Ground-state bootstrap of a soft mode with three components

On the whole of ℝ³, with ħ = 1, H = ½(p_x² + p_y² + p_z²) + V and
  V = (x² + y² + z²) + 0.5(x² + y² + z²)² + 0.25(x²y² + x²z² + y²z²) + x².
Bound the ground energy E₀ on both sides.

Bounds, including derived ones, are rounded outwards (lower ones down, upper ones up). Widths and growth factors come from the printed numbers, and keep two significant digits.

Expanded, V = 0.5x⁴ + 1.25x²y² + 1.25x²z² + 0.5y⁴ + 1.25y²z² + 0.5z⁴ + 2x² + y² + z². The ground state is invariant under z → −z, y → −y, x → −x and (y, z) → (z, y). The partial derivatives of V are
  V_x = 2x³ + 2.5xy² + 2.5xz² + 4x
  V_y = 2.5x²y + 2y³ + 2.5yz² + 2y
  V_z = 2.5x²z + 2.5y²z + 2z³ + 2z
Stationarity, ⟨[H, O]⟩ = 0, gives
  O = xp_x: ⟨p_x²⟩ = 2⟨x⁴⟩ + 2.5⟨x²y²⟩ + 2.5⟨x²z²⟩ + 4⟨x²⟩
  O = yp_y: ⟨p_y²⟩ = 2.5⟨x²y²⟩ + 2⟨y⁴⟩ + 2.5⟨y²z²⟩ + 2⟨y²⟩
So E₀ = ⟨ε⟩, with ε = 1.5x⁴ + 3.75x²y² + 3.75x²z² + 1.5y⁴ + 3.75y²z² + 1.5z⁴ + 4x² + 2y² + 2z².

Every state has ⟨O†O⟩ ≥ 0, and the ground state also has ⟨O†[H, O]⟩ ≥ 0, as O cannot lower its energy. For O = ∂_x + W, with a polynomial W, these are ⟨P⟩ ≥ 0 and ⟨N⟩ ≥ 0, where
  P = xV_x + W² − W_x, N = ½V_xx − 2WV_x + 0.5|∇W|², and likewise in the other variables.

From below:
  O = ∂_x + 2.3x: P₁ = 2x⁴ + 2.5x²y² + 2.5x²z² + 9.29x² − 2.3
  O = ∂_y + 1.9y: P₂ = 2.5x²y² + 2y⁴ + 2.5y²z² + 5.61y² − 1.9
  O = ∂_z + 1.9z: P₃ = 2.5x²z² + 2.5y²z² + 2z⁴ + 5.61z² − 1.9
  ε − 0.5P₁ − 0.5P₂ − 0.5P₃ = 0.5x⁴ + 1.25x²y² + 1.25x²z² + 0.5y⁴ + 1.25y²z² + 0.5z⁴ − 0.645x² − 0.805y² − 0.805z² + 3.05
This equals 2.72 + 0.454x²y² + 0.454x²z² + 0.255y²z² + vᵀGv, where the positive pivots of G's Gaussian elimination show that it is a sum of squares:
  v = (z², y², x², 1), G = [0.5, 0.4975, 0.398, −0.4025; 0.4975, 0.5, 0.398, −0.4025; 0.398, 0.398, 0.5, −0.3225; −0.4025, −0.4025, −0.3225, 0.33], pivots ≈ 0.50, 0.0050, 0.18, 0.0052
Hence E₀ ≥ 2.72.

From above:
  O = ∂_x + 2.6x: N₄ = −10.4x⁴ − 13x²y² − 13x²z² − 17.8x² + 1.25y² + 1.25z² + 5.38
  O = ∂_y + 2.3y: N₅ = −11.5x²y² − 9.2y⁴ − 11.5y²z² + 1.25x² − 6.2y² + 1.25z² + 3.645
  O = ∂_z + 2.3z: N₆ = −11.5x²z² − 11.5y²z² − 9.2z⁴ + 1.25x² + 1.25y² − 6.2z² + 3.645
  −ε − 0.2N₄ − 0.23N₅ − 0.23N₆ = 0.58x⁴ + 1.495x²y² + 1.495x²z² + 0.616y⁴ + 1.54y²z² + 0.616z⁴ − 1.015x² − 1.1115y² − 1.1115z² − 2.7527
This equals −3.26 + 0.38x²y² + 0.38x²z² + 0.31y²z² + vᵀGv:
  v = (z², y², x², 1), G = [0.616, 0.615, 0.5575, −0.55575; 0.615, 0.616, 0.5575, −0.55575; 0.5575, 0.5575, 0.58, −0.5075; −0.55575, −0.55575, −0.5075, 0.5073], pivots ≈ 0.62, 0.0020, 0.075, 0.0053
Hence E₀ ≤ 3.26.

Give weight 1 to x, y and z and weight 2 to each momentum. Both conditions, for all O up to a total weight, and stationarity, for products of two such O, form a semidefinite program in the moments. Its least and greatest ⟨H⟩ bound E₀, and its duals are checked exactly. The width between the bounds is relative to the zero-point energy, E₀ − min V ≈ 2.96.

constraints | free moments | lower | upper | width | seconds
⟨V⟩ with position moments only | 6 | 0 | none | — | 0.04
weight 2, without ⟨O†[H, O]⟩ ≥ 0 | 6 | 2.76 | none | — | 0.04
weight 2 (13 operators) | 6 | 2.76 | 3.24 | 0.16 | 0.08
weight 3 (32 operators) | 14 | 2.96172 | 2.976 | 0.0048 | 0.2
weight 4 (71 operators) | 27 | 2.9622935 | 2.962344 | 1.7×10⁻⁵ | 0.5
weight 5 (140 operators) | 49 | 2.96229505 | 2.96229507 | 6.8×10⁻⁹ | 1

Trial states give E₀ ≤ 2.9665 (Hartree product) and E₀ ≤ 2.96229506 (24 oscillator states a variable). The bootstrap's upper bound passes the first at weight 4.

With constraints left out at weight 3, each bound's distance from the opposite end of the best interval, [2.96229505, 2.96229506], grows by the factor in brackets:

restriction | lower | upper
momenta appear in no product | 2.9589 (×5.9) | 3.21 (×18)
no O above weight 2 mixes variables | 2.916 (×81) | 3.035 (×5.3)
⟨O†[H, O]⟩ ≥ 0 only to weight 2, stationarity kept | 2.76 (×350) | 3.24 (×20)
no O of weight 3 acts on x | 2.890 (×130) | 3.059 (×7.1)
no O of weight 3 acts on y or z | 2.80 (×280) | 3.20 (×17)

The same constraints bound other means. The further columns are uncertified.

mean of | certified at weight 3 | a loose optimum at weight 2, without ⟨O†[H, O]⟩ ≥ 0 | Hartree product state
x² | [0.1979, 0.1998] | 0.2133 | 0.20
y² | [0.2357, 0.2390] | 0.27 | 0.24
x²y² | [0.0447, 0.0474] | 0 within 10⁻⁴ | 0.047
y²z² | [0.0526, 0.0560] | 0 within 10⁻⁴ | 0.056
x⁴ | [0.1156, 0.1210] | 0.1595 | 0.12
p_x² | [1.2564, 1.2631] | 1.17 | 1.26

The loose optimum has ⟨x⁴⟩/⟨x²⟩² = 3.51, while the true ratio is in [2.89, 3.09]. The covariance of x² and y² is in [−0.0031, 0.0008], which leaves its sign open. The harmonic approximation min V + ½Σω, with min V ≈ 0 and ω ≈ 1.41, 1.41, 2, gives 2.41, which is provably too low.